Completing the square for H₈⁷⁺ as a bicapped trigonal antiprism

Nuclei 1–3 (charge 1) are at height z = 0.24, 0.36 from the z axis, at azimuths 0°, 120° and 240°; nuclei 4–6 (charge 1) are at height z = −0.24, 0.36 from the z axis, at azimuths 60°, 180° and 300°; nucleus 7 (charge 1) is at (0,0,0.6); nucleus 8 (charge 1) is at (0,0,−0.6). They are held fixed. An electron in ℝ³, at distances r₁, …, r₈ from them, has H = −½Δ − 1/r₁ − … − 1/r₈ in atomic units. We bound its ground energy E from below by an inequality that holds point by point.

Bounds are rounded outwards (lower ones down, upper ones up), and the proved floor on W also leaves a small margin. Gaps, and the percentages of them closed, come from the printed numbers.

For any real vector field F, ‖∇ψ + Fψ‖² ≥ 0 shows that E is at least the infimum of W = V + ½div F − ½|F|², V being H's potential. With unit vectors uᵢ pointing away from the nuclei, div uᵢ = 2/rᵢ. So F = u₁ + u₂ + u₃ + u₄ + u₅ + u₆ + u₇ + u₈ cancels V exactly, but reaches |F| = 8 far away and proves only E ≥ −32.

The point group D₃d makes the sites within {1–6} and {7,8} equivalent. The distances are
site | to 1 | to 2 | to 3 | to 4 | to 5 | to 6 | to 7 | to 8
1 | 0 | 0.624 | 0.624 | 0.6 | 0.865 | 0.6 | 0.509 | 0.914
7 | 0.509 | 0.509 | 0.509 | 0.914 | 0.914 | 0.914 | 0 | 1.2

Keep those cusps but let F = Σ fᵢuᵢ weaken with tᵢ = rᵢ/(rᵢ + 0.6). Then V + ½div F = Σ [(fᵢ − Zᵢ)/rᵢ + ½uᵢ·∇fᵢ], Zᵢ being the charges. Tuning the coefficients, and then searching among round ones nearby, gives
f₁ = 1 − 1.7t₁ − 1.9t₁² + t₁(t₂+t₃) + 0.4t₁(t₄+t₆) + 0.1t₁t₅ + 0.3t₁t₇ + 0.9t₁t₈,
f₇ = 1 − 0.7t₇ − 1.6t₇² − 0.6t₇(t₁+t₂+t₃) + 0.2t₇(t₄+t₅+t₆) + 0.3t₇t₈,
and the others by symmetry. Far away every t is 1, so Σ fᵢ = 6×1.5 + 2×(−2.2) = 4.6 and W = −10.58. At some nearer points, in floating point, with W from the two rounded columns before it:
point | all tᵢ | all fᵢ | V + ½div F | ½F² | W
centroid | 0.42 0.42 0.42 0.42 0.42 0.42 0.50 0.50 | 0.71 0.71 0.71 0.71 0.71 0.71 0.07 0.07 | −11.358 | 0.000 | −11.358
midway 1–7 | 0.30 0.46 0.46 0.55 0.59 0.55 0.30 0.63 | 0.94 0.70 0.70 0.56 0.49 0.56 0.59 −0.51 | −9.002 | 1.808 | −10.810
midway 1–4 | 0.33 0.47 0.54 0.33 0.54 0.47 0.53 0.53 | 0.89 0.67 0.55 0.89 0.55 0.67 −0.02 −0.02 | −9.366 | 1.546 | −10.912
midway 1–2 | 0.34 0.34 0.47 0.46 0.53 0.53 0.40 0.59 | 0.85 0.85 0.62 0.70 0.57 0.57 0.38 −0.30 | −10.114 | 0.937 | −11.051
midway 1–8 | 0.43 0.51 0.51 0.35 0.48 0.35 0.57 0.43 | 0.74 0.59 0.59 0.84 0.61 0.84 −0.22 0.30 | −10.359 | 0.723 | −11.082
At a nucleus W stays finite, but can depend on the direction of approach: −9.64 ± 1.00 at 1 and −10.87 ± 0.30 at 7. The lowest value that a search finds is −11.388, at the distances 0.71, 1.0, 0.71, 0.79, 0.79, 0.19, 1.0, 0.64 from the nuclei. Points prove nothing between them, so interval arithmetic covers space, up to symmetry, with about 50000 boxes, and proves W ≥ −11.4 in all of them and beyond. Hence E ≥ −11.4.

W is concave in the coefficients, so tuning them is a convex problem. The proved floors below come from unrounded coefficients, tuned with a penalty on their size and a margin far away to spare boxes; the last column is the optimum without those, on sample points and uncertified. If ten million boxes give no proof, the penalty is raised, and the table counts only the last try. Gaps are measured from the top of −11.0208 ≤ E ≤ −11.0195, which 17 Sturmian shells give in 2.0 s.
terms in fᵢ | coefficients | E ≥ | gap/(−E) | boxes | time | optimum
tᵢ | 2 | −14.9 | 35% | 1000 | 0.5 s | −14.8
up to tᵢ² | 4 | −13.7 | 24% | 6000 | 0.3 s | −13.6
up to tᵢ⁴ | 8 | −12.1 | 9.8% | 200000 | 0.9 s | −11.9
up to tᵢ², tᵢtⱼ | 12 | −11.27 | 2.3% | 1000000 | 18 s | −11.21
up to tᵢ³, tᵢtⱼ | 14 | −11.083 | 0.58% | 5000000 | 67 s | −11.074
up to tᵢ⁴, tᵢtⱼ, tᵢ²tⱼ, tᵢtⱼ² | 32 | −11.035 | 0.14% | 7000000 | 104 s | −11.029

From the optimum −13.6, two more powers of tᵢ close 66% of the gap, and the products tᵢtⱼ instead close 93%. Leaving out one product and its symmetric partners lowers the optimum −11.21 to −11.31 for t₁t₇ (0.509 apart), −11.26 for t₁t₅ (0.865 apart), −11.25 for t₁t₂ (0.624 apart), −11.25 for t₁t₄ (0.6 apart) and −11.25 for t₁t₈ (0.914 apart), but widens the fourth row's optimal gap by under a fifth for t₇t₈ (1.2 apart).